Dicke model of 50 + 4 qubits with a direct dipole coupling

Qubits with Pauli matrices X, Y, Z form groups of N = 50 and 4, and Σₛ sums over group s. They couple to an untruncated mode through q = a + a† and yₛ = ΣₛXᵢ/√Nₛ. In units of a's quantum,
H = a†a + Σ₁Zᵢ + 2Σ₂Zᵢ + 0.3qy₁ + 0.25qy₂ + 0.5y₁².
Enclose the ground energy E over all spin sectors, and ⟨q²⟩.

Bounds and percentage ranges are rounded outwards (lower ends down, upper ends up). Gaps and percentage errors come from the printed numbers.

With |A|² = A†A, a†a = |a − a†|²/4 + q²/4 − 1/2, so the commuting coordinates x = (q, y₁, y₂) have the potential xᵀKx/4, with K = [1, 0.6, 0.5; 0.6, 2, 0; 0.5, 0, 0]. The qubits' splittings are Δ = 2, 4. If each group were an oscillator (Holstein–Primakoff), the squared frequencies would be the eigenvalues of diag(1, 2, 4)(K + diag(0, 2, 4)), so z³ − 25z² + 150.28z − 108.48 = 0 and z ≈ 0.834, 8.10, 16.1. The unrounded roots estimate E as (Σ√z − 7)/2 − 58 ≈ −57.61633. A product state with ⟨X⟩ = 0, 0, and each mode in its best Gaussian state, gives E ≤ −57.50000. Ritz's method on 2480 permutation-symmetric states about it gives E ≤ −57.61557, a gain of C ≈ 0.116.

From below, subtract |A|²/4 for one operator A on each mode and each qubit, as if the ground state were a Gaussian in x.
For a: A = (a − a†) + 0.952q + 0.16y₁ + 0.101y₂. Its commutator leaves (0.952 − 1)/2 = −0.024.
For a qubit of group 1: A = −icY + 1.404(X − y₁/√50) + (0.226q + 1.986y₁ − 0.003y₂)/√50. Its own X has the weight 1.404 + (1.986 − 1.404)/50 = 1.41564, so c = 2/1.41564 ≈ 1.4127886 makes the commutator supply Z. In the sum over the group, Σ(X − y/√N)² = N − y² and its cross terms cancel, so the group costs 50(c² + 1.404²)/4 ≤ 49.58985.
For a qubit of group 2: A = −icY + 2.003(X − y₂/√4) + (0.202q − 0.005y₁ + 1.999y₂)/√4. Its own X has the weight 2.003 + (1.999 − 2.003)/4 = 2.002, so c = 4/2.002 ≈ 1.998002, and the cost is 4(c² + 2.003²)/4 ≤ 8.00403.
Let W's rows be the linear forms in x that end each A. What is left of K is
K + diag(0, 1.404², 2.003²) − WᵀW = [0.001816, −0.000146, 0.000728; −0.000146, 0.001395, −0.000207; 0.000728, −0.000207, 0.005798].
That is positive semidefinite, with the nonzero pivots 0.0018, 0.0014, 0.0055, so E ≥ −0.024 − 49.58985 − 8.00403 = −57.61788.

With more digits, and with parts of W left out:
restriction | lower bound | gap/C | time
no x in the mode's A (adiabatic) | −58.086 | 4.1 | 10 ms
W diagonal | −58.189 | 4.9 | 10 ms
no q in the qubits' A | −57.717 | 0.87 | 10 ms
no y in the mode's A | −57.6250 | 0.081 | 9 ms
no restriction | −57.61568 | 9.5e-4 | 9 ms
The oscillator estimate is too low by 0.56% to 0.66% of C.

Re-optimized squares give H + 0.01q² ≥ −57.60499 and H − 0.01q² ≥ −57.62663. Subtracting E ≤ −57.61557 and dividing shows 1.058 ≤ ⟨q²⟩ ≤ 1.106 in the ground state, where a's vacuum has 1.

With one thing changed, and C taken afresh in each row:
change | product state's energy (⟨X⟩ = 0) | oscillator estimate | E | gap/C
mode–qubit couplings × 0.25 | −57.500000 | −57.587612 | [−57.586866, −57.586790] | 8.8e-4
× 0.5 | −57.500000 | −57.593151 | [−57.592424, −57.592345] | 8.6e-4
× 0.75 | −57.500000 | −57.602601 | [−57.601906, −57.601819] | 8.5e-4
× 1.5 | −57.50000 | −57.65944 | [−57.65889, −57.65865] | 0.0015
× 2 | −57.50000 | −57.73436 | [−57.73378, −57.73294] | 0.0036
each N × 4 | −231.500000 | −231.616331 | [−231.616171, −231.616142] | 2.5e-4
each N × 20 | −1159.500000 | −1159.616331 | [−1159.616328, −1159.616293] | 3.0e-4